CN¹²⁺ at a bond length of 0.25: a short moment bootstrap, with its complete proof

An electron moves around two fixed nuclei on the z axis: A, of charge 7, at z = −0.125, and B, of charge 6, at z = 0.125. Its distances are a from A and b from B. E is the ground-state energy. In atomic units, without the constant Coulomb energy between A and B,
  H = −∇²/2 + V, with V = −7/a − 6/b.
A large variational calculation gives a computed E, which guides the searches but is not used in the proofs. The task is to bound E from both sides without a basis set, by a proof that can be checked by hand.

Use the prolate spheroidal coordinates λ = 4(a + b) and μ = 4(a − b), and let p = λ² − μ², so that λ ≥ 1, −1 ≤ μ ≤ 1 and V = 8μ/p − 104λ/p. The lowest state is unique and has no nodes, so it is a function of λ and μ. With Δ = ∇²,
  |∇λ|² = 64(λ² − 1)/p, |∇μ|² = 64(1 − μ²)/p, ∇λ·∇μ = 0, Δλ = 128λ/p, Δμ = −128μ/p.

Let ψ be the lowest state, ⟨X⟩ the mean of X with weight |ψ|², and g = ∇ ln ψ. For any function f, ⟨f(H − E)⟩ = 0, which after integrating by parts reads
  ⟨f|g|²/2 + f(V − E) − Δf/4⟩ = 0.
For any vector field Y, integrating by parts gives
  ⟨Y·g + div Y/2⟩ = 0,
where div(h∇v) = ∇h·∇v + hΔv. Here Y and ∇f must stay bounded near the charges, have no jumps, and grow at most like a power, so that no boundary term is left. The bootstrap keeps a few of these identities, forgets that they come from a wave function, and allows any probability distribution of the configuration and of g that satisfies them. The bound is the lowest energy of any allowed distribution. An identity that this distribution already satisfies can't improve it alone. One that it violates may not either, if other distributions tie with it. To prove a bound, add the identities with multipliers, so that f and Y become sums. Completing the square in g gives
  ⟨f(V − E) − Δf/4 + div Y/2 − |Y|²/(2f)⟩ ≤ 0, provided that f ≥ 0.
So if the function in these brackets is nowhere negative with E₀ in place of E, then (E − E₀)⟨f⟩ ≥ 0, and E ≥ E₀. “Proved” means that this was verified rigorously for all configurations by Bernstein subdivision. Proved bounds are rounded outwards, the window comes from the printed bounds, and its percentage is rounded up. Limits are for ε → 0⁺, and a vanishing probability can still add to a mean that is large there. The distributions are rounded, so they meet even the kept identities only to within about 3% of their terms.

Each round scans a list of 10 simple identities for single additions, taking each f with its matching Y. It also looks for groups, by adding all the identities up to some degree and, if they gain, dropping the least useful in turn. It sets aside additions that gain too little, are numerically doubtful, or would bring more than 6 new identities or 9 in all. Of the rest it keeps the one with the largest estimate of ln(old gap/new gap)/(n + 1), even if another has a better bound. Here n is the number of identities added, and the gap is to the computed E. Any other additions shown are picked afterwards, and only if their bounds are worse and don't nearly tie. The tests on the distributions also come afterwards, and play no part in the choice.

Start with (1) and (2):
  (1) f = 1: ⟨|g|²⟩/2 + 8⟨μ/p⟩ − 104⟨λ/p⟩ − E = 0.
  (2) Y = ∇λ: ⟨∇λ·g⟩ + 64⟨λ/p⟩ = 0.
With f = 1 and Y = 1.75∇λ, E ≥ −98 is proved.
The allowed distribution with the lowest energy is about this one (computed), which no wave function has:
  probability 1 at λ = 1/ε + 1, μ = 0 (far away, in the midplane), with g = −1.75∇λ
  probability 3.5ε at λ = 1, μ = ε − 1 (at A), with g = −1.75∇λ

Round 1. Some of the candidate identities, tested on this distribution with E = −98:
  (3) f = μ²: ⟨μ²|g|²⟩/2 − 32⟨1/p⟩ + 96⟨μ²/p⟩ − 104⟨λμ²/p⟩ + 8⟨μ³/p⟩ − E⟨μ²⟩ = 0.
    Here the left side is 0 − 56 + 168 − 182 − 14 + 0 ≈ −84.
  (4) Y = μ²∇λ: ⟨μ²∇λ·g⟩ + 64⟨λμ²/p⟩ = 0.
    Here the left side is 0 + 112 ≈ 112.
  (5) Y = λ∇μ: ⟨λ∇μ·g⟩ − 64⟨λμ/p⟩ = 0.
    Here the left side is 0 + 112 ≈ 112.
  (6) f = μ: ⟨μ|g|²⟩/2 + 32⟨μ/p⟩ − 104⟨λμ/p⟩ + 8⟨μ²/p⟩ − E⟨μ⟩ = 0.
    Here the left side is 0 − 56 + 182 + 14 + 0 ≈ 140.
  (7) Y = μ∇λ: ⟨μ∇λ·g⟩ + 64⟨λμ/p⟩ = 0.
    Here the left side is 0 − 112 ≈ −112.
  (8) Y = ∇μ: ⟨∇μ·g⟩ − 64⟨μ/p⟩ = 0.
    Here the left side is 0 + 112 ≈ 112.
Adding identities to those kept so far would give (computed):
  (3) and (4): E ≥ −59
  (5): E ≥ −87
  (6) and (7): E ≥ −88
  (8): E ≥ −84
Keep (3) and (4). Leaving one of them out would give, for example (computed):
  (3) alone: no gain (meaning under about 1% of what is left to gain)
  (4) alone: no gain
With f = 1 + 1.06μ² and Y = (1.27 + 1.34μ²)∇λ, E ≥ −59 is proved.
The allowed distribution with the lowest energy is about this one (computed), which no wave function has:
  probability 0.65 at λ = 1.47, μ = −0.05 (0.18 from A), with g = −1.27∇λ
  probability 0.35 at λ = 1.47, μ = −1 (on the axis, 0.059 from A), with g = −1.27∇λ

Round 2. Some of the candidate identities, tested on this distribution with E = −59:
  (6) as above.
    Here the left side is −19.0 − 10.1 + 48.4 + 2.4 − 22.6 ≈ −0.9.
  (7) as above.
    Here the left side is 29.9 − 29.8 ≈ 0.1.
  (8) as above.
    Here the left side is 0 + 20.3 ≈ 20.3.
Adding identities to those kept so far would give (computed):
  (6) and (7): no gain
  (8): E ≥ −56.0
  (7): no gain
Keep (8). The optimum is near f = 1 + 0.801μ² and Y = (1.21 + 0.972μ²)∇λ + 0.225∇μ.
One more round was tried, but did not end in a better proved bound. The best bound proved along the way, by Bernstein subdivision, is E ≥ −56.1, with f = 1 + 0.8μ² and Y = (1.2 + μ²)∇λ + 0.225∇μ.

For a short proof, settle for E₀ = −56.5. Try larger and larger scales for the multipliers, rounding them to whole numbers one at a time and optimizing the rest again. The shortest proof found has f = 32 + 26μ² and Y = (39 + 31μ²)∇λ + 7∇μ. Then
  Δf = 3328(1 − 3μ²)/p
  div Y = 128(39λ − 7μ + 31λμ²)/p
  |Y|² = 64(39 + 31μ²)²(λ² − 1)/p + 3136(1 − μ²)/p
  U = f(V − E₀) − Δf/4 + div Y/2 = (113p(16 + 13μ²) − 16(52 + 52λ + 12μ − 156μ² + 45λμ² − 13μ³))/p
No term of f is negative, so it remains to show that 2fU ≥ |Y|². Multiply by D = λ² − μ², which is positive:
  2DU = −1664 − 1664λ − 384μ + 3616λ² + 1376μ² − 1440λμ² + 416μ³ + 2938λ²μ² − 2938μ⁴
  D|Y|² = −94208 + 97344λ² − 157888μ² + 154752λ²μ² − 61504μ⁴ + 61504λ²μ⁴
  N = D(2fU − |Y|²) = 40960 − 53248λ − 12288μ + 18368λ² + 158656μ² − 89344λμ² + 3328μ³ + 33280λ²μ² + 3264μ⁴ − 37440λμ⁴ + 10816μ⁵ + 14884λ²μ⁴ − 76388μ⁶
N/(Df²) is lowest near λ = 1.5, μ = 0.06, so try simple squares, including some that are small there, along with factors that can't be negative in any configuration, and choose among them by linear programming:
  N = 8(284 + 625μ²)(3 − 2λ)² + 400(1 − 13μ)²(1 − μ²) + 2(7 − 5λ)²(928 + 1325μ²)/5 + 2μ²(1 − μ²)(7871 + 3878λ + 35822μ²) + 16(1 + μ)(33 + 83μ⁴) + 14842μ⁴(λ − 1)² + 8(1 − μ)²(1 − μ²)(151 + 593μ²) + 936/5 + 30λ²μ² + 42λ²μ⁴
In the final forms, every term is a product of squares and of factors that are nonnegative in the allowed ranges, so N ≥ 0 everywhere, and E ≥ −56.5.

For an upper bound, try ψ = P exp(−S), with S = αλ and P a polynomial. With the parameters optimized (computed), a constant polynomial gives −50.37.
For one more term in it, 10 candidates are tried. The best, and a few of those that do clearly worse, would give:
  λ³: −50.37
  μ²: −51.03
  μ⁴: −50.89
  μ³: −50.47
  λ²μ²: −50.66
Keep μ².

Take S = 6λ/5 and P = 3 + μ². By the variational principle E ≤ ⟨WP² + |∇P|²/2⟩/⟨P²⟩, where ⟨X⟩ is now the mean of X with weight exp(−2S). Here
  W = V + ΔS/2 − |∇S|²/2 = 8(144 − 85λ + 25μ − 144λ²)/(25p)
  P² = 9 + 6μ² + μ⁴
  |∇P|²/2 = 128(μ² − μ⁴)/p
The volume element is proportional to λ² − μ², with μ from −1 to 1 and λ from 1 to ∞. Every integrand is then a polynomial times exp(−kλ), and the integrals Aₙ of λⁿ exp(−kλ) obey Aₙ = A₀ + nAₙ₋₁/k.
With the exact means, ⟨P²⟩ ≈ 10.870 and ⟨WP² + |∇P|²/2⟩ ≈ −554.23, which proves E ≤ −50.98.

Together, −56.5 ≤ E ≤ −50.98, a window of 5.52. The continuum starts at 0, so the state is bound, and the window is at most 11% of its binding energy.